Josephson array at offset charge 1/5 on the square–octagon lattice: moment bootstrap

On the infinite square–octagon lattice (the 4.8.8 tiling, whose squares are joined by link bonds), each site has a phase θ and an integer charge n = −i∂/∂θ. A site has 2 square bonds and 1 link bond. With ν = n − 1/5 and θ_ij = θ_i − θ_j,
H = ½ Σ ν_i² − ¼ Σ_square cos θ_ij − (1/8) Σ_link cos θ_ij.
Bound the ground-state energy per site, e.

Bounds and proved ranges are rounded outwards (lower ends down, upper ends up). Gaps come from the rounded bounds.

A first lower bound is an uncertainty relation. Let C + iS = ¼ Σ_square exp i(θ − θ_j) + (1/8) exp i(θ − θ_link) around a site, so that C² + S² ≤ 25/64. For A = ν − i(2/3)S, A†A ≥ 0 reads ν² ≥ (2/3)C − (4/9)S². A site's energy is at least ½ν² − ½C ≥ (2/9)C² − (1/6)C − 25/288, so e ≥ −17/144. Using instead ν² ≥ 0.04 and C ≤ 5/8 gives −0.2925.

Trial states give the upper bounds 0.0028 from a mean-field product with ⟨n⟩ = 0.12 and |⟨exp iθ⟩| = 0.54; −0.0149 from a product of clusters of 4 sites.

The bootstrap works with the moments of a large periodic lattice's ground state, which stays a ground state when averaged over the space group, complex conjugation and the global phase. Let 1 be a neighbour of site 0 across a square bond and 2 be a neighbour across a link bond, with a prime for another such neighbour, and average over the choices. Products are Weyl-ordered. Then
e = ½⟨ν²⟩ − ¼⟨cos(θ₀ − θ₁)⟩ − (1/16)⟨cos(θ₀ − θ₂)⟩.
Minimizing this under constraints that the ground state obeys gives a lower bound. For any operators O, the matrix ⟨O†O′⟩ is positive (positivity), and ⟨[H, O]⟩ = 0 (stationarity). As no O can lower the energy, the matrix G(O, O′) = ½⟨O†[H, O′] + O′†[H, O]⟩ is positive too (stability). For example,
⟨[H, ν₀ exp i(θ₀ − θ₁)]⟩ = −1/8 − (1/8)⟨cos(θ₁ − θ₁′)⟩ − (1/16)⟨cos(θ₁ − θ₂)⟩ − ⟨ν₀ν₁ cos(θ₀ − θ₁)⟩ + ⟨ν₀² cos(θ₀ − θ₁)⟩ + (1/8)⟨cos(2θ₀ − 2θ₁)⟩ + (1/8)⟨cos(2θ₀ − θ₁ − θ₁′)⟩ + (1/16)⟨cos(2θ₀ − θ₁ − θ₂)⟩ = 0
⟨[H, ν₀ exp i(θ₀ − θ₂)]⟩ = −1/16 − ¼⟨cos(θ₁ − θ₂)⟩ − ⟨ν₀ν₂ cos(θ₀ − θ₂)⟩ + ⟨ν₀² cos(θ₀ − θ₂)⟩ + (1/16)⟨cos(2θ₀ − 2θ₂)⟩ + ¼⟨cos(2θ₀ − θ₁ − θ₂)⟩ = 0
G(exp(iθ), exp(iθ)) = 1/2 + ⟨ν⟩
G(exp(−iθ), exp(−iθ)) = 1/2 − ⟨ν⟩
G(exp i(θ₀ − θ₁), exp i(θ₀ − θ₁)) = 1

The first rung is positivity for the operators 1, ν₀, and ν_j and exp ±iθ_0j for the 3 neighbours j of site 0. Later rungs add stationarity and stability, which grow with the moments in use, and these groups of operators (not counting any that the first rung has):
phases (28 operators): exp iθ within four steps
far (43 operators): ν and exp iθ_ij on bonds with an end within two steps
two-step (16 operators): exp iθ_ik for two-step paths ijk that contain site 0
doubles (24 operators): exp 2iθ_ij on bonds at site 0, and exp ±i(θ_ji + θ_jk) for paths ijk that contain site 0
kicks (40 operators): exp iθ_i times 1, ν_i, ν_j or exp iθ_ij, and adjoints, on the same bonds
currents (12 operators): ν_i exp ±iθ_ij there
integers: ⟨O†N(N − 1)O′⟩ is positive for phase factors O, as N = n₀ or n₀ + n_j is a whole number
Each dual certificate is checked in interval arithmetic. Its residual is controlled by a priori bounds from ⟨ν²⟩ ≤ 0.67, which holds because e is at most the energy of n = 0.

Each row keeps the earlier constraints. Where there was a choice, the first column shows the gap that each candidate would leave, and the best was taken. Gaps to −0.0149 are relative to the best trial state's gain over the state n = 0, which is 0.02 + 0.0149 = 0.0349.
gap if added | added | moments | largest matrix | e ≥ | gap | seconds (other candidates excluded)
– | first rung | 19 | 11 | −0.0942 | 227% | 0.01
phases 227%, far 205%, two-step 183%, doubles 153%, kicks 128%, currents 129%, integers 211%, stationarity 227%, stability 227% | kicks | 67 | 20 | −0.0596 | 128% | 0.03
phases 127%, far 124%, two-step 121%, doubles 128%, currents 128%, integers 92%, stationarity 124%, stability 128% | integers | 103 | 20 | −0.0471 | 92% | 0.05
phases 92%, far 89%, two-step 87%, doubles 91%, currents 89%, stationarity 90%, stability 92% | two-step | 226 | 27 | −0.0452 | 87% | 0.1
phases 84%, far 81%, doubles 84%, currents 69%, stationarity 84%, stability 87% | currents | 248 | 39 | −0.0390 | 69% | 0.1
phases 69%, far 63%, doubles 64%, stationarity 64%, stability 69% | far | 517 | 82 | −0.0370 | 63% | 0.4
phases 63%, doubles 58%, stationarity 56%, stability 63% | stationarity | 517 | 82 | −0.0346 | 56% | 0.3
phases 56%, doubles 52%, stability 56% | doubles | 795 | 106 | −0.0329 | 52% | 0.9
phases 52%, stability 52% | phases | 893 | 106 | −0.0329 | 52% | 0.9
– | stability | 1074 | 106 | −0.0329 | 52% | 1
The last rung has 106 stationarity equations. Its gap is 88% without integers, 73% without currents, 58% without far, 58% without two-step, 58% without stationarity, 56% without doubles and still 52% without any one of kicks, stability or phases.

Some optimal moments of the first and last rungs follow. They are uncertified, and quantities at an optimum use their unrounded values. Extremizing a moment on the last rung, with the energy held below the best trial state's, proves a range for it. A dash marks a first-rung moment that isn't in e.
moment | first rung | last rung | proved range
⟨ν⟩ | – | −0.12 | −0.24 to 0.09
⟨ν²⟩ | 0.12 | 0.18 | 0.09 to 0.28
⟨cos(θ₀ − θ₁)⟩ | 0.49 | 0.40 | 0.20 to 0.51
⟨cos(θ₀ − θ₂)⟩ | 0.48 | 0.33 | −0.04 to 0.49
⟨ν₀ν₁⟩ | – | −0.03 | −0.14 to 0.03
⟨cos(2θ₀ − 2θ₁)⟩ | – | 0.03 | −0.04 to 0.10
The bounds leave open whether the mean charge ⟨n⟩ = ⟨ν⟩ + 1/5 is exactly 0. In all, −0.0329 ≤ e ≤ −0.0149. Fitted to the last rung's moments, the operator A ≈ ν₀ + 0.12 − 0.29i Σ_square sin θ_0j − 0.19i Σ_link sin θ_0j + 0.036i Σ_square sin 2θ_0j + 0.023i Σ_link sin 2θ_0j has ⟨A†A⟩ = 0.015 before rounding, against 0.18 for its first term alone, so its square is a nearly tight constraint.

With kicks, integers, two-step, currents and far added, at other Josephson couplings:
factor | e ≥ | trial state's e | ⟨ν⟩
1/4 | 0.01761 | 0.01782 | −0.2010 to −0.1980
1/2 | 0.0090 | 0.0115 | −0.210 to −0.160
2 | −0.195 | −0.160 | −0.28 to 0.24
4 | −0.600 | −0.562 | −0.28 to 0.27